Model of an ion on its carrier and first blue sideband with a Kerr term: seventh level of a sector

A doublet (σz = ±1, σ₊ = σ₋† = |↑⟩⟨↓|) couples to an untruncated oscillator a. In units of a's quantum,
H = a†a + 1.5σz + 0.02a†²a² + 1.5(σ₊ + σ₋) + 0.6(a†σ₊ + aσ₋).
Enclose the seventh-lowest eigenvalue E among the states that H connects to |0,↑⟩ (no quanta).

Bounds are rounded outwards (lower ones down, upper ones up). Gaps come from the printed numbers.

aσ₋ annihilates |0,↑⟩, and σ₋ and a†σ₊ alternately generate |0,↑⟩, |0,↓⟩, |1,↑⟩, |1,↓⟩, |2,↑⟩, …. In this chain d(n) = ⟨n|H|n⟩ and β(n) = ⟨n−1|H|n⟩², counting sites from 0.
|j,↑⟩: d(2j) = 0.02j² + 0.98j + 1.5, β(2j) = 0.36j.
|j,↓⟩: d(2j+1) = 0.02j² + 0.98j − 1.5, β(2j+1) = 2.25.
Thus d = 1.5, −1.5, 2.5, −0.5, 3.54, 0.54, 4.62, 1.62, … and β = 0, 2.25, 0.36, 2.25, 0.72, 2.25, 1.08, 2.25, ….

For any weight q > 0, a link can lower the energy by at most qψ(n)² + (β/q)ψ(n−1)², by a completed square. So H ≥ diag R, with R(n) = d(n) − q(n) − β(n+1)/q(n+1) and q(0) = 0. For the tail, q(2j) = 0.6j and q(2j+1) = 1.5 give
R(2j) = 0.02j² + 0.98j + 1.5 − 0.6j − 1.5 = 0.02j² + 0.38j,
R(2j+1) = 0.02j² + 0.98j − 1.5 − 1.5 − 0.6 = 0.02j² + 0.98j − 3.6.
Beyond site 16, R(n) ≥ R(18) = 5.04 ≥ x = 2.955, so there the pivots of H − x, eliminated inwards by p(n) = d(n) − x − β(n+1)/p(n+1), are at least q(n). From q(17) = 1.5, rounding down:
p(16): 7.665 − 2.25/1.5 → 6.165
p(15): 3.385 − 2.88/6.165 → 2.917
p(14): 6.385 − 2.25/2.917 → 5.613
p(13): 2.145 − 2.52/5.613 → 1.696
p(12): 5.145 − 2.25/1.696 → 3.818
p(11): 0.945 − 2.16/3.818 → 0.379
p(10): 3.945 − 2.25/0.379 → −1.992
p(9): −0.215 + 1.8/1.992 → 0.688
p(8): 2.785 − 2.25/0.688 → −0.486
p(7): −1.335 + 1.44/0.486 → 1.627
p(6): 1.665 − 2.25/1.627 → 0.282
p(5): −2.415 − 1.08/0.282 → −6.245
p(4): 0.585 + 2.25/6.245 → 0.945
p(3): −3.455 − 0.72/0.945 → −4.217
p(2): −0.455 + 2.25/4.217 → 0.078
p(1): −4.455 − 0.36/0.078 → −9.071
p(0): −1.455 + 2.25/9.071 → −1.207
With six negative pivots, Sylvester's law of inertia allows at most six levels below x, so E ≥ 2.955.

Cutting the chain after site 16 can only raise each level (Ritz). At x = 2.958, rounding up:
p(16): 7.662 → 7.662
p(15): 3.382 − 2.88/7.662 → 3.007
p(14): 6.382 − 2.25/3.007 → 5.634
p(13): 2.142 − 2.52/5.634 → 1.695
p(12): 5.142 − 2.25/1.695 → 3.815
p(11): 0.942 − 2.16/3.815 → 0.376
p(10): 3.942 − 2.25/0.376 → −2.042
p(9): −0.218 + 1.8/2.042 → 0.664
p(8): 2.782 − 2.25/0.664 → −0.606
p(7): −1.338 + 1.44/0.606 → 1.039
p(6): 1.662 − 2.25/1.039 → −0.503
p(5): −2.418 + 1.08/0.503 → −0.27
p(4): 0.582 + 2.25/0.27 → 8.916
p(3): −3.458 − 0.72/8.916 → −3.538
p(2): −0.458 + 2.25/3.538 → 0.178
p(1): −4.458 − 0.36/0.178 → −6.48
p(0): −1.458 + 2.25/6.48 → −1.11
Seven are negative, so E < 2.958.

Likewise, with more digits and enough sites to converge, for levels 1 to 8:
level | uncoupled | lower | upper
1 | −1.5 | −2.2154 | −2.2153
2 | −0.5 | −1.2613 | −1.2612
3 | 0.54 | −0.2671 | −0.2670
4 | 1.5 | 0.7673 | 0.7674
5 | 1.62 | 1.8418 | 1.8419
6 | 2.5 | 2.0803 | 2.0804
7 | 2.74 | 2.9567 | 2.9568
8 | 3.54 | 3.1383 | 3.1384
Levels 7 and 8 stay at least 0.181 apart.

Levels 6 to 8 have the mean spacing D ≈ 0.529. Each row is a separate certificate, whose pivots keep more digits than the worked ones.
last site kept | lower (pivots) | upper (chain cut there) | gap/D | time
6 | −0.48 (tail) | 5.02 | 10 | 3 ms
8 | 0.64 (tail) | 4.23 | 6.8 | 3 ms
10 | 1.80 (tail) | 3.14 | 2.5 | 4 ms
13 | 2.943 | 2.984 | 0.078 | 5 ms
16 | 2.95663 | 2.95678 | 2.8e-4 | 4 ms
19 | 2.956737806 | 2.956737827 | 4.0e-8 | 4 ms
(tail): set by the least R further out.

The uncertified eigenvector's largest weights are 65.6% on |5,↓⟩, 9.7% on |6,↑⟩ and 9.4% on |4,↓⟩, with ⟨a†a⟩ ≈ 5.06 and ⟨σz⟩ ≈ −0.663.